The Neumann gap of a decomino

· · · A · ·
· · · B · ·
· · · C · ·
D E F G H I
· · J · · ·

With ∂ψ/∂n = 0 on the boundary of these 10 unit squares, the continuum −∇² has λ₁ = 0. Bound λ₂. Where does the comparison with a graph lose?

Bounds are rounded outwards (lower ones down, upper ones up). Widths come from the printed bounds.

Let m be the mean of ψ on a square. Over adjacent pairs, Σ(m − m′)² ≤ ∫|∇ψ|², and the variance within the squares is at most ∫|∇ψ|²/π². Adding the variances between and within them gives 1/λ₂ ≤ 1/a + 1/π², where a is the gap of the squares' graph Laplacian.

The graph is a tree. Join every pair of squares by its path. By Cauchy–Schwarz, 10/a is at most the largest total length of the paths through one link.

link | smaller side | sizes | each side's summed distances to it | total length
FG | DEFJ | 4, 6 | 4, 9 | 4×6 + 6×4 + 4×9 = 84
CG | ABC | 3, 7 | 3, 11 | 3×7 + 7×3 + 3×11 = 75
BC | AB | 2, 8 | 1, 18 | 2×8 + 8×1 + 2×18 = 60
EF | DE | 2, 8 | 1, 16 | 2×8 + 8×1 + 2×16 = 56
GH | HI | 2, 8 | 1, 14 | 2×8 + 8×1 + 2×14 = 52
AB | A | 1, 9 | 0, 26 | 9 + 26 = 35
DE | D | 1, 9 | 0, 24 | 9 + 24 = 33
HI | I | 1, 9 | 0, 22 | 9 + 22 = 31
FJ | J | 1, 9 | 0, 18 | 9 + 18 = 27

So a ≥ 5/42 and λ₂ ≥ 0.117. The Laplacian has the diagonal (1, 2, 2, 1, 2, 3, 3, 2, 1, 1). With 0.185 taken off it, the pivots are 0.815, 0.588, 0.114, 0.815, 0.588, 1.11, −6.83, 1.96, 0.305, 0.012. Only G's is negative, so a > 0.185 and λ₂ ≥ 0.181. From above, try a bilinear ψ with these corner values:

  ·   ·   · −22 −22   ·   ·
  ·   ·   · −19 −19   ·   ·
  ·   ·   · −12 −12   ·   ·
 22  19  13   0  −4  −5  −6
 22  19  12   6  −2  −5  −6
  ·   ·  10  11   ·   ·   ·

Summed from A to J, ∫|∇ψ|² = (54 + 294 + 640 + 54 + 256 + 628 + 328 + 34 + 6 + 100)/6 = 399, ∫ψ² = (15156 + 8796 + 2080 + 15156 + 9058 + 2464 + 160 + 592 + 1092 + 3460)/36 = 3223/2 and ∫ψ = 5/4. Without its mean, ψ gives λ₂ ≤ 0.248. On triangles of diameter h, Crouzeix–Raviart elements with Liu's correction, and conforming linear ones, give these lower and upper bounds:

h | edges | lower | upper | width/upper | time
1 | 71 | 0.201 | 0.252 | 20% | 7 ms
1/2 | 262 | 0.215 | 0.236 | 8.9% | 10 ms
1/4 | 1004 | 0.2215 | 0.2294 | 3.4% | 30 ms
1/8 | 3928 | 0.2238 | 0.2270 | 1.4% | 0.2 s (also bounding λ₃ to λ₆)

Test each step on an accurate normalized trial state, of energy 0.2254 (uncertified). Its Σ(m − m′)² is 0.1893, which is 84% of that energy. Its means carry 98.3% of the norm, and their Rayleigh quotient on the graph is 0.193, against a ≈ 0.186. The largest jumps in m are 0.21 at FG, 0.20 at BC, 0.19 at CG and 0.19 at EF.